Bounds on the magnetization curve of the spin-1 Heisenberg antiferromagnet on a partly triangle-decorated square-octagon lattice, J = (1/4, 2/3, 1)

Spins 1 sit on the infinite square-octagon lattice with an extra site joined to both ends of each bond of one kind. Its 2D cell has six sites (A1 to A4, B1, B2), and A4(−1,0) is A4 shifted by (−1,0) cells. Each cell's ten bonds form three symmetry classes:
class 1, J₁ = 1/4: A1–A3, A1–A4(−1,0), A2–A3(0,−1), A2–A4(−1,−1) (original bonds, making squares)
class 2, J₂ = 2/3: A1–A2, A3–A4 (original bonds, making dimers)
class 3, J₃ = 1: A1–B1, A2–B1, A3–B2, A4–B2 (making three-site paths)
H = Σ J Sᵢ·Sⱼ − h Σ Sᶻᵢ counts each bond once, with ħ = 1. Bound the ground-state energy per site e at every h ≥ 0, and the field h* at which all spins become polarized.

Decimal bounds and ranges are rounded outwards (lower ends down, upper ends up), the cone's coefficient of sin²θ up and its highest h down. Gaps come from the rounded bounds.

Let c₁, c₂, c₃ be the mean of ⟨S·S⟩ over each class, and m that of ⟨Sᶻ⟩, which by site letter is m = (2/3)m(A) + (1/3)m(B). Then e = (1/6)c₁ + (2/9)c₂ + (2/3)c₃ − hm. A piece with total spin T has Tᶻ ≤ T, so any rising line under its levels, plotted against T, is an operator inequality in Tᶻ. Averaged over the piece's symmetry copies, it holds for these means in any state. S₁, S₂, … are a piece's spins as listed, and a sum of spins shares its letter with its quantum number.

The bond A1–A3 has levels −2, −1, 1 at T = 0, 1, 2, so c₁ ≥ max[−2, 2m(A) − 2, 4m(A) − 3].
The bond A1–A2 likewise gives c₂ ≥ max[−2, 2m(A) − 2, 4m(A) − 3].
The bond A1–B1 likewise gives c₃ ≥ max[−2, m(A) + m(B) − 2, 2m(A) + 2m(B) − 3].
(a) On the triangle {A1, A2, B1}, T = S₁+S₂+S₃ gives S₁·S₂ + S₁·S₃ + S₂·S₃ = (1/2)T(T+1) − 3. Its lowest level for each T is −3, −2, 0, 3 at T = 0, 1, 2, 3, and Tᶻ averages to 2m(A) + m(B). So
  c₂ + 2c₃ ≥ max[−3, 2m(A) + m(B) − 3, 4m(A) + 2m(B) − 4, 6m(A) + 3m(B) − 6].
(b) On the three-arm star {A1, A3, B1, A4(−1,0)}, K = S₂+S₃+S₄ and T = S₁+K give S₁·K = (1/2)T(T+1) − (1/2)K(K+1) − 1. Its lowest level for each T is −2, −3, −4, −1, 3 at T = 0, 1, 2, 3, 4, and Tᶻ averages to 3m(A) + m(B). So
  2c₁ + c₃ ≥ max[−4, 9m(A) + 3m(B) − 10, 12m(A) + 4m(B) − 13].
(c) On the triangle {B1, A1, A2}, K = S₂+S₃ and T = S₁+K give 2S₁·K + S₂·S₃ = T(T+1) − (1/2)K(K+1) − 4. Its lowest level for each T is −5, −5, −1, 5 at T = 0, 1, 2, 3, and Tᶻ averages to 2m(A) + m(B). So
  c₂ + 4c₃ ≥ max[−5, 8m(A) + 4m(B) − 9, 12m(A) + 6m(B) − 13].

Minimizing e under these, with c₁ ≤ 1, c₂ ≤ 1, c₃ ≤ 1, |m(A)| ≤ 1 and |m(B)| ≤ 1, gives a broken line:
h | optimal c₁, c₂, c₃ | optimal m(A), m(B) | e ≥
0 to 11/24 | −3/2, −1, −1 | −1/2, 1 | −41/36
11/24 to 11/9 | −14/11, 9/11, −16/11 | 4/11, 2/11 | −1 − (10/33)h
11/9 to 17/9 | −4/3, 2/3, −4/3 | 1/3, 1/3 | −26/27 − (1/3)h
17/9 to 7/3 | −3/2, 1/2, −1 | 1/4, 3/4 | −29/36 − (5/12)h
7/3 to 8/3 | −1, 1, −1 | 1/2, 1/2 | −11/18 − (1/2)h
8/3 to 11/3 | −1, 0, 0 | 1/2, 1 | −1/6 − (2/3)h
above 11/3 | 1, 1, 1 | 1, 1 | 19/18 − h
As e is concave in h, and its slope is at least −1, only the corners need proof, each by a positive combination of the inequalities. For example:
  h = 0: e = (11/72)(c₂ + 2c₃) + (1/12)(2c₁ + c₃) + (5/72)(c₂ + 4c₃) ≥ −11/24 − 1/3 − 25/72 = −41/36
  h = 17/9: e = (5/54)(c₁ − 2m(A)) + (5/27)(c₃ − m(A) − m(B)) + (2/9)(c₂ + 2c₃ − 4m(A) − 2m(B)) + (1/27)(2c₁ + c₃) ≥ −5/27 − 10/27 − 8/9 − 4/27 = −43/27
  h = 11/3: e = (1/9)(−m(B)) + (1/6)(c₁ − 4m(A)) + (2/9)(c₃ − 2m(A) − 2m(B)) + (2/9)(c₂ + 2c₃ − 6m(A) − 3m(B)) ≥ −1/9 − 1/2 − 2/3 − 4/3 = −47/18

Trial states give upper bounds. In the cone state the spins have azimuth 0° at A1, 90° at A2, 180° at A3, 90° at A4, 225° at B1, 315° at B2, advancing by 270° and 270° per cell along the axes, and one polar angle θ. So e ≤ −0.638 sin²θ + (19/18) cos²θ − h cos θ, which is least at cos θ ≈ 0.2952 h, up to 1.
State 1 has all spins up: c₁ = 1, c₂ = 1, c₃ = 1 and m = 1, so e ≤ 19/18 − h.

The pieces are added one at a time below. Gaps are relative to 0.638, the size of the trial energy at h = 0. The last column is what the inequalities allow once e is at most the trial energy, before that is rounded.
h | e ≥ from bonds | with (a) | with (b) | with (c) | e ≤ | gap | m over its saturated value
0 | −2.112 | −1.445 | −1.278 | −1.139 | −0.638 (cone) | 79% | ≤ 0.49
1 | −2.112 | −1.445 | −1.312 | −1.304 | −0.785 (cone) | 81% | ≤ 0.69
2 | −2.112 | −1.667 | −1.639 | −1.639 | −1.228 (cone) | 64% | 0.05 to 0.83
3 | −2.556 | −2.167 | −2.167 | −2.167 | −1.966 (cone) | 32% | 0.33 to 0.97

Above h = 11/3 the lower bound equals the polarized state's energy, so h* ≤ 11/3. The cone is lower than that state up to h = 3.387. Small tilts εu, with u = −2, −2, 2, 2, 3, −3 on A1, A2, A3, A4, B1, B2, do better. As Σ(uᵢ − uⱼ)² is 64, 0 and 100 by class, they change a cell's energy by ε²/2 times hΣSᵢuᵢ² − ΣJSᵢSⱼ(uᵢ − uⱼ)² = 34h − 116, which is negative for h < 58/17. So 3.411 ≤ h* ≤ 3.667.